Five quantum particles joined as a wheel with four spokes: bounds from springs

Five distinguishable particles of mass 1, except that number 5 has mass 10, move in the three-dimensional continuum at zero total momentum. They are bonded along 12, 13, 14, 15, 23, 25, 34, 45, and H = Σpᵢ²/2mᵢ + Σ_bonds v(r), with ħ = 1. Bound the ground-state energy E for v = ln r and v = r.

Bounds are rounded outwards (lower ones down, upper ones up), and the constants in their formulas in the safe direction. Percentages come from the printed numbers.

If the kinetic energy is at least Σap², with each p conjugate to its bond, then E is at least the sum of the lowest levels e(a) of ap² + v. The naive split divides each particle's 1/2m equally among its bonds. Any springs kr²/2 on the bonds give a split that wastes nothing: if their ground state has ⟨r²⟩ = (3/2)D on a bond, then a = kD²/2 and p = Σₗ⟨rₗ·r⟩pₗ/⟨r²⟩ (optimized Hall–Post). In the tables D, a and e are rounded down in turn, and sums count each bond of a row. For k = 1 the normal modes' z = ω² solve (z − 3)(z − 5)(10z² − 53z + 42) = 0, and are 0.970, 3, 4.33, 5, so Σω = ΣD ≈ 7.034.
bonds | naive a | D | a
12, 14 | 1/8 + 1/6 = 7/24 | 0.95949 | 0.46031
13 | 1/8 + 1/6 = 7/24 | 0.95588 | 0.45685
15 | 1/8 + 1/60 = 17/120 | 0.66231 | 0.21932
23, 34 | 1/6 + 1/6 = 1/3 | 1.02095 | 0.52116
25, 45 | 1/6 + 1/60 = 11/60 | 0.72738 | 0.26454

For v = ln r, scaling gives e(a) ≥ 1.04433 + (ln a)/2. The best springs obey k ∝ 1/D, solved by iteration (0.04 s) and rounded.
bond | naive e | e at k = 1 | tuned k | D | a | e
12 (×2) | 0.4282 | 0.6564 | 0.63 | 1.1557 | 0.4207 | 0.6114
13 | 0.4282 | 0.6526 | 0.6 | 1.2148 | 0.4427 | 0.6368
15 | 0.0671 | 0.2857 | 1 | 0.7299 | 0.2663 | 0.3827
23 (×2) | 0.4950 | 0.7184 | 0.56 | 1.3059 | 0.4775 | 0.6747
25 (×2) | 0.1961 | 0.3794 | 0.89 | 0.8233 | 0.3016 | 0.4450
Summing over bonds gives E ≥ 2.7339 (naive), 4.4467 (k = 1) and 4.4817 (tuned k). Parabolas α + 0.833 kr²/2 that touch v lie above it, so envelope theory gives Σα + (3/2)Σω ≤ −1.8553 + 8.7649 × √0.833, and E ≤ 6.1444. A Gaussian with variances sD has ⟨H⟩ ≤ 2.1913/s + 4 ln s + 3.0758, so E ≤ 4.6687 at s = 0.548. Write it as exp(−ρ²/4s). Any function of this hyperradius ρ sees at most −0.73044∇² + 8 ln ρ − 6.5212 in 12 dimensions, the operator that reproduces those terms, so E ≤ 4.6144. A sum of 50 Gaussians reaches 4.5631 (7.5 s).
Thus 4.4817 ≤ E ≤ 4.5631. Relative to ⟨T⟩ = 4, the three splits fall short by 46%, 2.9% and 2.0%, and the envelope misses by 40%. Tuning the springs closes 30% of the gap left at k = 1.

For v = r, scaling gives e(a) ≥ 2.3381 a^(1/3). The best springs obey k ∝ 1/√D, solved by iteration (0.04 s) and rounded.
bond | naive e | e at k = 1 | tuned k | D | a | e
12 (×2) | 1.550 | 1.80528 | 0.81 | 1.04454 | 0.44188 | 1.78086
13 | 1.550 | 1.80075 | 0.81 | 1.05905 | 0.45424 | 1.79731
15 | 1.218 | 1.41001 | 1 | 0.69221 | 0.23957 | 1.45213
23 (×2) | 1.621 | 1.88156 | 0.78 | 1.13579 | 0.50310 | 1.85957
25 (×2) | 1.328 | 1.50092 | 0.95 | 0.76863 | 0.28062 | 1.53074
Summing over bonds gives E ≥ 11.766 (naive), 13.58628 (k = 1) and 13.59178 (tuned k). Parabolas α + 0.977 kr²/2 that touch v lie above it, so envelope theory gives Σα + (3/2)Σω ≤ 4.797 + 9.712 × √0.977, and E ≤ 14.397. A Gaussian with variances sD has ⟨H⟩ ≤ 2.42793/s + 12.4312 √s, so E ≤ 13.631 at s = 0.534. Functions of its hyperradius see at most −0.809310∇² + 3.66404 ρ in 12 dimensions, so E ≤ 13.619. A sum of 50 Gaussians reaches 13.609 (7.9 s).
Thus 13.59178 ≤ E ≤ 13.609. Relative to the best upper bound, the three splits fall short by 14%, 0.17% and 0.13%, and the envelope misses by 5.8%. Tuning the springs closes 24% of the gap left at k = 1.